Glauber dynamics of the Ising antiferromagnet in a field on the anisotropic triangular lattice

Every site of the anisotropic triangular lattice (each site has 4 slanted bonds and 2 horizontal bonds) has a spin + or −. A configuration's weight has a factor 4/5 per slanted bond with equal spins, 2/3 per horizontal bond with equal spins and 5 per +. At rate 1 each site is redrawn given the rest. Bound the generator's least nonzero decay rate Δ, for all large periodic systems whose sides are multiples of 6 cells.

All bounds and ranges are rounded outwards (lower limits down, upper ones up). The percentage width comes from the printed bounds.

Dobrushin's bound. A one-site difference between two coupled copies heals at rate 1. It spreads to a neighbour no faster than its influence, the total variation by which it changes that neighbour's law. So Δ ≥ 1 − Σ influence. Throughout, outside neighbours are treated as independent, even if shared or adjacent, which only adds cases. A site's law, as one neighbour (the partner) changes, with one row for each value of its odds:
other neighbours | odds +:− without the partner | P(+) if the partner is +, − | influence (decimals rounded up)
slanted bond (largest only):
slanted +++, horizontal ++ | 256:225 | 1024/2149, 64/109 | 0.1107
slanted +++, horizontal +− | 64:25 | 256/381, 16/21 | 80/889
slanted +++, horizontal −− | 144:25 | 576/701, 36/41 | 0.0564
slanted ++−, horizontal ++ | 16:9 | 64/109, 20/29 | 324/3161
slanted ++−, horizontal +− | 4:1 | 16/21, 5/6 | 1/14
slanted +−−, horizontal ++ | 25:9 | 20/29, 125/161 | 405/4669
slanted +−−, horizontal +− | 25:4 | 5/6, 125/141 | 5/94
slanted −−−, horizontal ++ | 625:144 | 125/161, 3125/3701 | 0.0680
horizontal bond (largest only):
slanted ++++, horizontal + | 512:375 | 1024/2149, 256/381 | 0.1955
slanted ++++, horizontal − | 384:125 | 256/381, 576/701 | 0.1498
slanted +++−, horizontal + | 32:15 | 64/109, 16/21 | 400/2289
slanted +++−, horizontal − | 24:5 | 16/21, 36/41 | 100/861
slanted ++−−, horizontal + | 10:3 | 20/29, 5/6 | 25/174
slanted ++−−, horizontal − | 15:2 | 5/6, 45/49 | 25/294
slanted +−−−, horizontal + | 125:24 | 125/161, 125/141 | 0.1102
slanted −−−−, horizontal + | 3125:384 | 3125/3701, 3125/3381 | 0.0800
With the largest influences rounded up, 1 − (4·0.1107 + 2·0.1955) gives Δ ≥ 0.1662.

Pairs. Minus the generator is a sum H of projectors hₓ = 1 − (conditional average over site x), which commute unless adjacent, so H² ≥ H + Σ{h,h′} over bonds. Also {h,h′} ≥ −c(h + h′), with c the two sites' maximal correlation given the rest. The largest distinct values:
bond | their odds without each other | joint weights | c²
slanted | 256:225, 256:225 | [[65536,72000], [72000,50625]] | 0.01224
horizontal | 512:375, 512:375 | [[262144,288000], [288000,140625]] | 0.0382
So the largest c on each bond equals the largest influence, and this gains nothing on Dobrushin.

The coefficient of h may depend on the other sites, which h leaves alone. An exact check shows {h,h′} + ah + a′h′ ≥ 0 with these a, listed by the site's odds without its partner, for partner +, −:
slanted bond: 256:225 → 0.085, 0.141; 625:144 → 0.055, 0.133; 625:64 → 0.033, 0.102; 5625:256 → 0.018, 0.055; 64:25 → 0.074, 0.136; 144:25 → 0.051, 0.101; 225:16 → 0.025, 0.079; 16:9 → 0.08, 0.147; 25:9 → 0.069, 0.144; 25:4 → 0.046, 0.111; 4:1 → 0.06, 0.127; 9:1 → 0.036, 0.089
horizontal bond: 512:375 → 0.164, 0.242; 3125:384 → 0.067, 0.228; 9375:512 → 0.034, 0.223; 384:125 → 0.129, 0.232; 32:15 → 0.144, 0.253; 125:24 → 0.09, 0.25; 375:32 → 0.051, 0.207; 24:5 → 0.099, 0.229; 10:3 → 0.118, 0.251; 15:2 → 0.072, 0.22
Over its bonds, a site's a add up, for example, to 4·0.085 + 2·0.164 = 0.668 amid slanted ++++, horizontal ++; 4·0.074 + 0.242 + 0.129 = 0.667 amid slanted ++++, horizontal +−; 0.141 + 3·0.08 + 2·0.144 = 0.669 amid slanted +++−, horizontal ++; 0.136 + 3·0.06 + 0.253 + 0.099 = 0.668 amid slanted +++−, horizontal +−; 2·0.147 + 2·0.069 + 2·0.118 = 0.668 amid slanted ++−−, horizontal ++; 2·0.046 + 2·0.127 + 0.251 + 0.072 = 0.669 amid slanted ++−−, horizontal +−; 0.055 + 3·0.144 + 2·0.09 = 0.667 amid slanted +−−−, horizontal ++; 4·0.102 + 0.228 + 0.034 = 0.67 amid slanted −−−−, horizontal +−. The largest possible sum is 0.67, so Δ ≥ 0.33.

Clusters. A semidefinite program shares the products in H² among the bonds and the connected sets of k sites, so that each set's Σb{h,h′} + Σah is ≥ 0 for every boundary. Then Δ ≥ 1 − Σa, summed over the sets that contain a site.
k | shapes | boundary cases | Δ ≥ (each a constant) | Δ ≥ (each a depends on the neighbours) | unknowns in the latter | seconds
2 | 2 | 133 | 0.1665 | 0.334 | 44 | 0.1
3 | 4 | 2394 | 0.549 | 0.607 | 274 | 7
Without the positive products of non-neighbours, k = 3 gives 0.606.

Upper bound. Δ ≤ ⟨H²⟩/⟨H⟩ for any test function. Take Σεₓuₓ, with u = 1, −1 on +, − and ε having phases in multiples of π/3 whose differences have mean cosine −1/2 on slanted bonds and −1/2 on horizontal bonds (averaging over the pattern's symmetric images gives every such bond that mean). With dₓ = hₓuₓ, the ratio is 1 + 2Σ_bonds Re(ε*ε′)⟨dd′⟩/Σ_sites |ε|²⟨d²⟩. Each average lies between its extremes over all boundary conditions of a surrounding patch:
patch | ⟨d²⟩ | ⟨dd′⟩ slanted | ⟨dd′⟩ horizontal | Δ ≤
10 sites (0.04 s) | 0.696 to 0.907 | 0.0558 to 0.0908 | 0.101 to 0.151 | 0.766
14 sites (0.07 s) | 0.707 to 0.87 | 0.0573 to 0.0838 | 0.103 to 0.142 | 0.750
20 sites (0.9 s) | 0.74 to 0.801 | 0.0595 to 0.0753 | 0.106 to 0.131 | 0.720
Per cell, the last is 1 + (−2·0.0595 − 0.106)/(0.801). So 0.607 ≤ Δ ≤ 0.720, a width of 16% of the upper bound.